Density-matrix bounds for HBN as the B–H bond stretches, (7e, 7o)

The model geometry is linear, with these bond lengths in Å: B–N 1.31; B–H 1.19. From there B–H is set to r = 1, 1.19, 1.4, 1.7, 2, 2.4 and 3 Å, the pieces moving rigidly. At each point H is the Coulomb Hamiltonian of 7 electrons in the 7 natural orbitals of a ²B₂ CASSCF/cc-pVDZ solution, with 3 inner orbitals (3 a₁) kept full. This finite model is defined by its integrals in double precision, and its lower bounds say nothing about the continuum.

Orbitals at 1.19 Å (C2v labels; main atomic weights):
1 (a₁): mainly s (σ); N 2s 79%, B 2p 15%
2 (a₁): σ(B–N); N 2p 77%, B 2p 10%
3 (b₁): π(B–N); N 2p 65%, B 2p 35%
4 (b₂): π(B–N); N 2p 71%, B 2p 28%
5 (b₁): π*(B–N); B 2p 61%, N 2p 34%
6 (b₂): π*(B–N); B 2p 63%, N 2p 27%, non-valence 10%
7 (a₁): σ*(B–N); B 2s 36%, N 2p 19%, B 2p 15%, non-valence 13%

E(r) is H's lowest doublet eigenvalue, in millihartree (mEh) from −79.635 hartree. The correlation energy will mean its depth below Φ, the high-spin determinant of these orbitals with most weight in that state. How do the lower bounds hold up along this path, and what do they prove about its shape?

Energy bounds are rounded outwards (lower ones down, upper ones up). The gaps and percentages that follow come from the printed numbers.

⟨H⟩ is linear in the one- and two-electron density matrices (the moments), so its minimum under conditions that every state obeys is a lower bound, here certified in interval arithmetic. The minimizing moments are called the optimum. With annihilators a, occupations n = a†a and their total N, ⟨B†B⟩ ≥ 0 for any linear combination B of monomials aa (D), a†a† (Q) or a†a (G). For aaa (T1) or a†aa (T2), the three-electron terms cancel in ⟨B†B + BB†⟩ ≥ 0. With S_z = S = 1/2, the sum rules are ⟨X(N↑ − 4)⟩ = ⟨X(N↓ − 3)⟩ = ⟨XS₊⟩ = 0 for X = 1 or a†a.

Full CI gives the trial state Ψ (²B₂), which is numerically exact, so the gaps below are the lower bounds' own slack.
r | natural occupations | weight of Φ | correlation energy | E ≤
1 Å | 1.99 1.98 1.94 0.99 0.06 0.02 0.02 | 0.95 | 88.8 | −66.965
1.19 Å | 1.99 1.98 1.94 0.99 0.06 0.02 0.02 | 0.95 | 88.8 | −88.680
1.4 Å | 1.99 1.98 1.94 0.99 0.06 0.02 0.02 | 0.95 | 89.2 | −69.455
1.7 Å | 1.99 1.97 1.94 0.99 0.06 0.02 0.02 | 0.95 | 89.9 | −17.756
2 Å | 1.99 1.97 1.94 0.99 0.06 0.02 0.02 | 0.95 | 90.8 | 36.528
2.4 Å | 1.99 1.97 1.94 0.99 0.06 0.03 0.02 | 0.94 | 91.9 | 99.245
3 Å | 1.99 1.97 1.94 0.99 0.06 0.03 0.03 | 0.94 | 92.7 | 168.396

Lower bounds, with each gap as a share of the correlation energy:
r | DQ | DQG | DQG+T1 | DQG+T1+T2
1 Å | −550 (544%) | −82.26 (17%) | −73.35 (7.2%) | −67.386 (0.47%)
1.19 Å | −571 (543%) | −104.02 (17%) | −95.07 (7.2%) | −89.105 (0.48%)
1.4 Å | −552 (541%) | −84.92 (17%) | −75.90 (7.2%) | −69.887 (0.48%)
1.7 Å | −504 (541%) | −33.45 (17%) | −24.30 (7.3%) | −18.205 (0.50%)
2 Å | −453 (539%) | 20.63 (18%) | 29.88 (7.3%) | 36.061 (0.51%)
2.4 Å | −395 (538%) | 83.18 (17%) | 92.49 (7.4%) | 98.756 (0.53%)
3 Å | −328 (535%) | 152.32 (17%) | 161.59 (7.3%) | 167.885 (0.55%)
mean seconds | 0.1 | 0.3 | 0.5 | 3.8

Next is the DQG optimum, uncertified. An eigenvalue is the least value of a condition's mean square over B with coefficients of norm 1 (– if above −10⁻⁵). At every point another doublet is so close that the optimum may resemble a mixture of states.
r | DQG gap | largest difference from Ψ's occupations | T1 eigenvalue | T2 eigenvalue | gap closed by T1
1 Å | 15.295 | 0.34 | −0.011 | −0.016 | 58%
1.19 Å | 15.34 | 0.34 | −0.010 | −0.016 | 58%
1.4 Å | 15.465 | 0.34 | −0.011 | −0.016 | 58%
1.7 Å | 15.694 | 0.35 | −0.011 | −0.016 | 58%
2 Å | 15.898 | 0.35 | −0.011 | −0.017 | 58%
2.4 Å | 16.065 | 0.35 | −0.011 | −0.017 | 58%
3 Å | 16.076 | 0.35 | −0.011 | −0.017 | 58%

At 1.19 Å, Ψ has the leading weights |2221000⟩ 0.947, |2201200⟩ 0.016, |2210110⟩ 0.011 (digits are occupations of that point's natural orbitals, in order). The DQG optimum violates T1, for example on orbitals 1 [mainly s (σ)], 3, 4 [π(B–N)] and 5, 6 [π*(B–N)]. Take B₁ = a₄↑a₃↑a₁↓ and B₂ = a₆↑a₅↑a₁↓ (braces are anticommutators).
rounded mean of | Ψ | DQG
{B₁†, B₁} = n₁↓n₃↑n₄↑ + (1−n₁↓)(1−n₃↑)(1−n₄↑) = 1 − n₁↓ − n₃↑ − n₄↑ + n₁↓n₃↑ + n₁↓n₄↑ + n₃↑n₄↑ | 0.956 | 0.947
{B₂†, B₂} = n₁↓n₅↑n₆↑ + (1−n₁↓)(1−n₅↑)(1−n₆↑) | 0.006 | −0.001
{B₁†, B₂} = [n₁↓ + (1−n₁↓)]a†₃↑a†₄↑a₆↑a₅↑ = a†₃↑a†₄↑a₆↑a₅↑ | 0.062 | 0.060
The last column's −0.001 for B₂ is already impossible, and the cross term makes it worse. For B = B₁ − 10B₂, ⟨B†B + BB†⟩ = 0.947 − 100×0.001 − 20×0.060 = −0.353, against 0.316 in Ψ. Alone, this 2×2 block gives E ≥ −103.91, closing 0.7% of the gap.

That optimum also violates T2, for example on orbitals 3, 4 [π(B–N)] and 6 [π*(B–N)]. For B = a†₃↓a₆↑a₄↑, {B†, B} = (1−n₃↓)n₄↑n₆↑ + n₃↓(1−n₄↑)(1−n₆↑) = n₃↓ − n₃↓n₄↑ − n₃↓n₆↑ + n₄↑n₆↑ has the mean 0.001 in Ψ, but −0.006 in that optimum. Alone, this inequality gives E ≥ −103.97, closing 0.3% of the gap.

At 3 Å, where the DQG gap is largest in mEh, Ψ has the leading weights |2221000⟩ 0.943, |2201200⟩ 0.016, |2210101⟩ 0.011. The DQG optimum violates T1, for example on orbitals 1 [mainly s (σ)], 3, 4 [π(B–N)] and 5, 7 [π*(B–N)]. Take B₁ = a₄↑a₃↑a₁↓ and B₂ = a₇↑a₅↑a₁↓.
rounded mean of | Ψ | DQG
{B₁†, B₁} = n₁↓n₃↑n₄↑ + (1−n₁↓)(1−n₃↑)(1−n₄↑) = 1 − n₁↓ − n₃↑ − n₄↑ + n₁↓n₃↑ + n₁↓n₄↑ + n₃↑n₄↑ | 0.954 | 0.945
{B₂†, B₂} = n₁↓n₅↑n₇↑ + (1−n₁↓)(1−n₅↑)(1−n₇↑) | 0.006 | −0.001
{B₁†, B₂} = [n₁↓ + (1−n₁↓)]a†₃↑a†₄↑a₇↑a₅↑ = a†₃↑a†₄↑a₇↑a₅↑ | 0.061 | 0.060
The last column's −0.001 for B₂ is already impossible, and the cross term makes it worse. For B = B₁ − 10B₂, ⟨B†B + BB†⟩ = 0.945 − 100×0.001 − 20×0.060 = −0.355, against 0.334 in Ψ. Alone, this 2×2 block gives E ≥ 152.43, closing 0.7% of the gap.

That optimum also violates T2, for example on orbitals 3, 4 [π(B–N)] and 7 [π*(B–N)]. For B = a†₃↓a₇↑a₄↑, {B†, B} = (1−n₃↓)n₄↑n₇↑ + n₃↓(1−n₄↑)(1−n₇↑) = n₃↓ − n₃↓n₄↑ − n₃↓n₇↑ + n₄↑n₇↑ has the mean 0.001 in Ψ, but −0.006 in that optimum. Alone, this inequality gives E ≥ 152.36, closing 0.2% of the gap.

One point's lower bound and another's upper bound enclose E(3 Å) − E(1.19 Å), which the trial energies put at 257.076.
conditions | at least | at most | width over that
DQG | 152.32 − (−88.680) = 241 | 168.396 − (−104.02) = 272.416 | 12%
DQG+T1 | 161.59 − (−88.680) = 250.27 | 168.396 − (−95.07) = 263.466 | 5.1%
DQG+T1+T2 | 167.885 − (−88.680) = 256.565 | 168.396 − (−89.105) = 257.501 | 0.36%
DQG proves that 1.19 Å is the lowest of these points in this orbital space, whereas DQ cannot rule out 1 Å, 1.4 Å, 1.7 Å, 2 Å, 2.4 Å or 3 Å.